Bounds on the magnetization curve of the spin-1/2 Heisenberg antiferromagnet on the maple-leaf lattice, J = (1, 1/4, 1/3)

Spins 1/2 sit on the infinite maple-leaf lattice (3⁴.6). Its 2D cell has six sites (A1 to A6), and A4(0,−1) is A4 shifted by (0,−1) cells. Each cell's 15 bonds form three symmetry classes:
class 1, J₁ = 1: A1–A2, A1–A5, A2–A5, A3–A4, A3–A6, A4–A6 (making triangles)
class 2, J₂ = 1/4: A1–A4(0,−1), A2–A6, A3–A5(−1,0) (making dimers)
class 3, J₃ = 1/3: A1–A3(1,0), A1–A6(0,−1), A2–A3, A2–A4(0,−1), A4–A5(−1,0), A5–A6 (making hexagons)
H = Σ J Sᵢ·Sⱼ − h Σ Sᶻᵢ counts each bond once, with ħ = 1. Bound the ground-state energy per site e at every h ≥ 0, and the field h* at which all spins become polarized.

Decimal bounds and ranges are rounded outwards (lower ends down, upper ends up), the cone's coefficient of sin²θ up and its highest h down. Gaps and the trial energy's size come from the rounded bounds.

Let c₁, c₂, c₃ be the mean of ⟨S·S⟩ over each class, and m that of ⟨Sᶻ⟩. Then e = c₁ + (1/8)c₂ + (1/3)c₃ − hm. A piece with total spin T has Tᶻ ≤ T, so any rising line under its levels, plotted against T, is an operator inequality in Tᶻ. Averaged over the piece's symmetry copies, it holds for these means in any state. S₁, S₂, … are a piece's spins as listed, and a sum of spins shares its letter with its quantum number.

The bond A1–A2 has levels −3/4, 1/4 at T = 0, 1, so c₁ ≥ max[−3/4, 2m − 3/4].
The bond A1–A4(0,−1) likewise gives c₂ ≥ max[−3/4, 2m − 3/4].
The bond A1–A3(1,0) likewise gives c₃ ≥ max[−3/4, 2m − 3/4].
(a) On the triangle {A1, A2, A5}, T = S₁+S₂+S₃ gives S₁·S₂ + S₁·S₃ + S₂·S₃ = (1/2)T(T+1) − 9/8. Its lowest level for each T is −3/4, 3/4 at T = 1/2, 3/2, and Tᶻ averages to 3m. So
  3c₁ ≥ max[−3/4, (9/2)m − 3/2].
(b) The triangle {A1, A5, A3(1,0)} has the levels of (a), and Tᶻ averages to 3m. So
  c₁ + c₂ + c₃ ≥ max[−3/4, (9/2)m − 3/2].

Minimizing e under these, with c₁ ≤ 1/4, c₂ ≤ 1/4, c₃ ≤ 1/4 and |m| ≤ 1/2, gives a broken line:
h | optimal c₁, c₂, c₃ | optimal m | e ≥
0 to 5/12 | −1/4, 1/4, −3/4 | 0 | −15/32
5/12 to 55/24 | −1/4, −1/12, −5/12 | 1/6 | −115/288 − (1/6)h
above 55/24 | 1/4, 1/4, 1/4 | 1/2 | 35/96 − (1/2)h
As e is concave in h, and its slope is at least −1/2, only the corners need proof, each by a positive combination of the inequalities:
  h = 0: e = (5/24)c₃ + (7/8)c₁ + (1/8)(c₁ + c₂ + c₃) ≥ −5/32 − 7/32 − 3/32 = −15/32
  h = 5/12: e = (5/24)(c₃ − 2m) + (7/8)c₁ + (1/8)(c₁ + c₂ + c₃) ≥ −5/32 − 7/32 − 3/32 = −15/32
  h = 55/24: e = (5/24)(c₃ − 2m) + (7/16)(2c₁ − 3m) + (1/16)(2c₁ + 2c₂ + 2c₃ − 9m) ≥ −5/32 − 7/16 − 3/16 = −25/32

Trial states give upper bounds. In the cone state the spins have azimuth 0° at A1, 120° at A2, 280° at A3, 160° at A4, 240° at A5, 40° at A6, advancing by 240° and 240° per cell along the axes, and one polar angle θ. So e ≤ −0.1978 sin²θ + (35/96) cos²θ − (1/2)h cos θ, which is least at cos θ ≈ 0.4445 h, up to 1.
State 1 has each class-1 triangle at its lowest level with T = Tᶻ = 1/2, shared equally by its sites: c₁ = −1/4, c₂ = 1/36, c₃ = 1/36 and m = 1/6, so e ≤ −205/864 − (1/6)h.
State 2 has all spins up: c₁ = 1/4, c₂ = 1/4, c₃ = 1/4 and m = 1/2, so e ≤ 35/96 − (1/2)h.

The pieces are added one at a time below. Gaps are relative to 0.237, the size of the trial energy at h = 0. The last column is what the inequalities allow once e is at most the trial energy, before that is rounded.
h | e ≥ from bonds | with (a) | with (b) | e ≤ | gap | m over its saturated value
0 | −1.094 | −0.594 | −0.469 | −0.237 (state 1) | 98% | ≤ 0.48
0.5 | −1.094 | −0.594 | −0.483 | −0.320 (state 1) | 69% | ≤ 0.52
1 | −1.094 | −0.608 | −0.566 | −0.403 (state 1) | 69% | ≤ 0.59
1.5 | −1.094 | −0.691 | −0.650 | −0.487 (state 1) | 69% | 0.03 to 0.75
2 | −1.094 | −0.775 | −0.733 | −0.642 (cone) | 38% | 0.21 to 0.96

Above h = 55/24 the lower bound equals the polarized state's energy, so h* ≤ 55/24. The cone is lower than that state up to h = 2.249. So 2.249 ≤ h* ≤ 2.292.